Onsager's bound for Cs³²⁺

In atomic units and in the continuum, 23 electrons around a fixed charge 55 have H = Σ (pᵢ²/2 − 55/rᵢ) + Σ 1/rᵢⱼ, with 253 pairs. Bound the lowest energy E.

Final and intermediate bounds are rounded outwards (lower ones down, upper ones up), with their coefficients rounded in the safe direction. Gaps and percentages come from the printed numbers.

1. Bare shells. The repulsion is positive and can be dropped. The levels −3025/(2n²), with 2n² places each, fill as 2, 8, 13, so E ≥ −(3025/2)·(2 + 8/4 + 13/9) = −148225/18 ≥ −8235.

2. Screened shells. Let v = δ/(e^(δr) − 1). Lowering the centrifugal 1/r² to v² + δv makes −55v solvable (Eckart), with levels −(55/n − nδ/2)²/2 for all ℓ < n. Once n²δ ≥ 110 a level counts as 0, which is higher. Their filled sum is at least
S = −(55 − δ/2)² − 4(55/2 − δ)² − (13/2)(55/3 − 3δ/2)² = −148225/18 + 1265δ/2 − 151δ²/8.
A cloud with potential Q(1/r − v) turns p²/2 − 55/r into Q/55 of the screened operator plus 1 − Q/55 of the bare one, and each is filled separately.

3. Onsager's inequality. The kernel (1 − e^(−μr))/r < 1/r is positive definite, and completing its square about a potential u(r)/r with u(0) = 0 gives Σ 1/rᵢⱼ ≥ Σ u(rᵢ)/rᵢ − ½∫(u′² + u″²/μ²)dr − 23μ/2. For u = Q(1 − rv) the integral term is Q²(δ + δ³/(5μ²))(15 − π²)/36, and (15 − π²)/36 < 1/7. The best μ/δ is near (4Q²/805)^(1/3). Here and below, the rows show the best Q from a scan of integers, and a few others.
Q = 11, μ = 0.84δ: E ≥ (1/5)S − (4/5)·8235 − (121/7 + 121/(35·0.84²) + 23·0.84/2)δ ≥ −8235 + 94.65δ − 3.775δ², at least −7643 for δ = 13.
Q = 17, μ = 1.1δ: E ≥ (17/55)S − (38/55)·8235 − (289/7 + 289/(35·1.1²) + 23·1.1/2)δ ≥ −8235 + 134.7δ − 5.835δ², at least −7459 for δ = 12.
Q = 23, μ = 1.4δ: E ≥ (23/55)S − (32/55)·8235 − (529/7 + 529/(35·1.4²) + 23·1.4/2)δ ≥ −8235 + 165.1δ − 7.894δ², at least −7374 for δ = 10.
Q = 26, μ = 1.5δ: E ≥ (26/55)S − (29/55)·8235 − (676/7 + 676/(35·1.5²) + 23·1.5/2)δ ≥ −8235 + 176.5δ − 8.923δ², at least −7363 for δ = 9.9.

4. A trial state. For this bound, take the filling 1s² 2p⁶ 2s² 3d¹⁰ 3s² 3p¹, which needn't be the atom's own. Average over determinants and drop exchange. By Newton's theorem each pair repels by at most ⟨1/r⟩ of its later member, so each subshell sees a point charge Z* and can be hydrogenic. Within a nodeless one there is a further factor 1 − C(4n, 2n)/16ⁿ, at most 5/8 for 1s, 0.73 for 2p and 0.78 for 3d. Some combination of hydrogenic 2p and 3p is orthogonal to the 2p already chosen, and serves as 3p with energy at most −Z*²/18; likewise for 2s and 3s.
1s²: Z* = 55 − 5/16 = 54.6875, energy −2·54.6875²/2 ≤ −2990
2p⁶: Z* = 55 − 2 − 2.5·0.73 = 51.175, energy −6·51.175²/8 ≤ −1964
2s²: Z* = 55 − 8 − 0.5 = 46.5, energy −2·46.5²/8 ≤ −540
3d¹⁰: Z* = 55 − 10 − 4.5·0.78 = 41.49, energy −10·41.49²/18 ≤ −956
3s²: Z* = 55 − 20 − 0.5 = 34.5, energy −2·34.5²/18 ≤ −132
3p¹: Z* = 55 − 22 = 33, energy −33²/18 ≤ −60
The sum gives E ≤ −6642.

Result: −7363 ≤ E ≤ −6642. Relative to the trial state's total binding, 6642, the gaps are 24.0% (no repulsion) and 10.9% (Onsager). Screening with Q = 26 closes 54.7% of the first gap.

Uncertified slack: at Q = 26 and δ = 9.9 the true one-particle levels are 1s² −1389.6, 2s² −272.2, 2p⁶ −268.6, 3s² −87.7, 3p⁶ −84.9, 3d⁵ −79.0. They sum to about −6015, against (26/55)S − (29/55)·8235 ≈ −6149, so step 2 loses 134. A numerical mean field with exchange gives −6870, which is 228 below the trial bound. That leaves 359 of the gap 721 to Onsager's step and that estimate's own error.

Second case. Onsager's bound for Hf⁴⁹⁺. 23 electrons around a fixed charge 72 have H = Σ (pᵢ²/2 − 72/rᵢ) + Σ 1/rᵢⱼ, with 253 pairs.

1. Bare shells. The levels −2592/n², with 2n² places each, fill as 2, 8, 13, so E ≥ −2592·(2 + 8/4 + 13/9) = −14112.

2. Screened shells. Their filled sum is at least
S = −(72 − δ/2)² − 4(36 − δ)² − (13/2)(24 − 3δ/2)² = −14112 + 828δ − 151δ²/8.

3. Onsager's inequality. The kernel (1 − e^(−μr))/r < 1/r is positive definite, and completing its square about a potential u(r)/r with u(0) = 0 gives Σ 1/rᵢⱼ ≥ Σ u(rᵢ)/rᵢ − ½∫(u′² + u″²/μ²)dr − 23μ/2. The best μ/δ is near (4Q²/805)^(1/3).
Q = 11, μ = 0.84δ: E ≥ (11/72)S − (61/72)·14112 − (121/7 + 121/(35·0.84²) + 23·0.84/2)δ ≥ −14112 + 94.65δ − 2.884δ², at least −13336 for δ = 16.
Q = 17, μ = 1.1δ: E ≥ (17/72)S − (55/72)·14112 − (289/7 + 289/(35·1.1²) + 23·1.1/2)δ ≥ −14112 + 134.7δ − 4.457δ², at least −13095 for δ = 15.
Q = 23, μ = 1.4δ: E ≥ (23/72)S − (49/72)·14112 − (529/7 + 529/(35·1.4²) + 23·1.4/2)δ ≥ −14112 + 165.1δ − 6.030δ², at least −12983 for δ = 14.
Q = 26, μ = 1.5δ: E ≥ (13/36)S − (23/36)·14112 − (676/7 + 676/(35·1.5²) + 23·1.5/2)δ ≥ −14112 + 176.5δ − 6.816δ², at least −12970 for δ = 13.

4. A trial state.
1s²: Z* = 72 − 5/16 = 71.6875, energy −2·71.6875²/2 ≤ −5139
2p⁶: Z* = 72 − 2 − 2.5·0.73 = 68.175, energy −6·68.175²/8 ≤ −3485
2s²: Z* = 72 − 8 − 0.5 = 63.5, energy −2·63.5²/8 ≤ −1008
3d¹⁰: Z* = 72 − 10 − 4.5·0.78 = 58.49, energy −10·58.49²/18 ≤ −1900
3s²: Z* = 72 − 20 − 0.5 = 51.5, energy −2·51.5²/18 ≤ −294
3p¹: Z* = 72 − 22 = 50, energy −50²/18 ≤ −138
The sum gives E ≤ −11964.

Result: −12970 ≤ E ≤ −11964. Relative to the trial state's total binding, 11964, the gaps are 18.0% (no repulsion) and 8.4% (Onsager). Screening with Q = 26 closes 53.2% of the first gap.

Uncertified slack: at Q = 26 and δ = 13 the true one-particle levels are 1s² −2430.6, 2s² −508.9, 2p⁶ −504.1, 3s² −181.9, 3p⁶ −178.2, 3d⁵ −170.4. They sum to about −11189, against (13/36)S − (23/36)·14112 ≈ −11377, so step 2 loses 188. A numerical mean field with exchange gives −12289, which is 325 below the trial bound. That leaves 493 of the gap 1006 to Onsager's step and that estimate's own error.

Third case. Onsager's bound for Rg⁸⁸⁺. 23 electrons around a fixed charge 111 have H = Σ (pᵢ²/2 − 111/rᵢ) + Σ 1/rᵢⱼ, with 253 pairs.

1. Bare shells. The levels −12321/(2n²), with 2n² places each, fill as 2, 8, 13, so E ≥ −(12321/2)·(2 + 8/4 + 13/9) = −67081/2 ≥ −33541.

2. Screened shells. Their filled sum is at least
S = −(111 − δ/2)² − 4(111/2 − δ)² − (13/2)(37 − 3δ/2)² = −67081/2 + 2553δ/2 − 151δ²/8.

3. Onsager's inequality. The kernel (1 − e^(−μr))/r < 1/r is positive definite, and completing its square about a potential u(r)/r with u(0) = 0 gives Σ 1/rᵢⱼ ≥ Σ u(rᵢ)/rᵢ − ½∫(u′² + u″²/μ²)dr − 23μ/2. The best μ/δ is near (4Q²/805)^(1/3).
Q = 11, μ = 0.84δ: E ≥ (11/111)S − (100/111)·33541 − (121/7 + 121/(35·0.84²) + 23·0.84/2)δ ≥ −33541 + 94.65δ − 1.871δ², at least −32345 for δ = 25.
Q = 17, μ = 1.1δ: E ≥ (17/111)S − (94/111)·33541 − (289/7 + 289/(35·1.1²) + 23·1.1/2)δ ≥ −33541 + 134.7δ − 2.891δ², at least −31973 for δ = 23.
Q = 23, μ = 1.4δ: E ≥ (23/111)S − (88/111)·33541 − (529/7 + 529/(35·1.4²) + 23·1.4/2)δ ≥ −33541 + 165.1δ − 3.912δ², at least −31800 for δ = 21.
Q = 26, μ = 1.5δ: E ≥ (26/111)S − (85/111)·33541 − (676/7 + 676/(35·1.5²) + 23·1.5/2)δ ≥ −33541 + 176.5δ − 4.422δ², at least −31780 for δ = 20.

4. A trial state.
1s²: Z* = 111 − 5/16 = 110.6875, energy −2·110.6875²/2 ≤ −12251
2p⁶: Z* = 111 − 2 − 2.5·0.73 = 107.175, energy −6·107.175²/8 ≤ −8614
2s²: Z* = 111 − 8 − 0.5 = 102.5, energy −2·102.5²/8 ≤ −2626
3d¹⁰: Z* = 111 − 10 − 4.5·0.78 = 97.49, energy −10·97.49²/18 ≤ −5280
3s²: Z* = 111 − 20 − 0.5 = 90.5, energy −2·90.5²/18 ≤ −910
3p¹: Z* = 111 − 22 = 89, energy −89²/18 ≤ −440
The sum gives E ≤ −30121.

Result: −31780 ≤ E ≤ −30121. Relative to the trial state's total binding, 30121, the gaps are 11.4% (no repulsion) and 5.5% (Onsager). Screening with Q = 26 closes 51.5% of the first gap.

Uncertified slack: at Q = 26 and δ = 20 the true one-particle levels are 1s² −5912.2, 2s² −1325.9, 2p⁶ −1318.6, 3s² −520.1, 3p⁶ −514.2, 3d⁵ −502.3. They sum to about −29025, against (26/111)S − (85/111)·33541 ≈ −29329, so step 2 loses 304. A numerical mean field with exchange gives −30667, which is 546 below the trial bound. That leaves 809 of the gap 1659 to Onsager's step and that estimate's own error.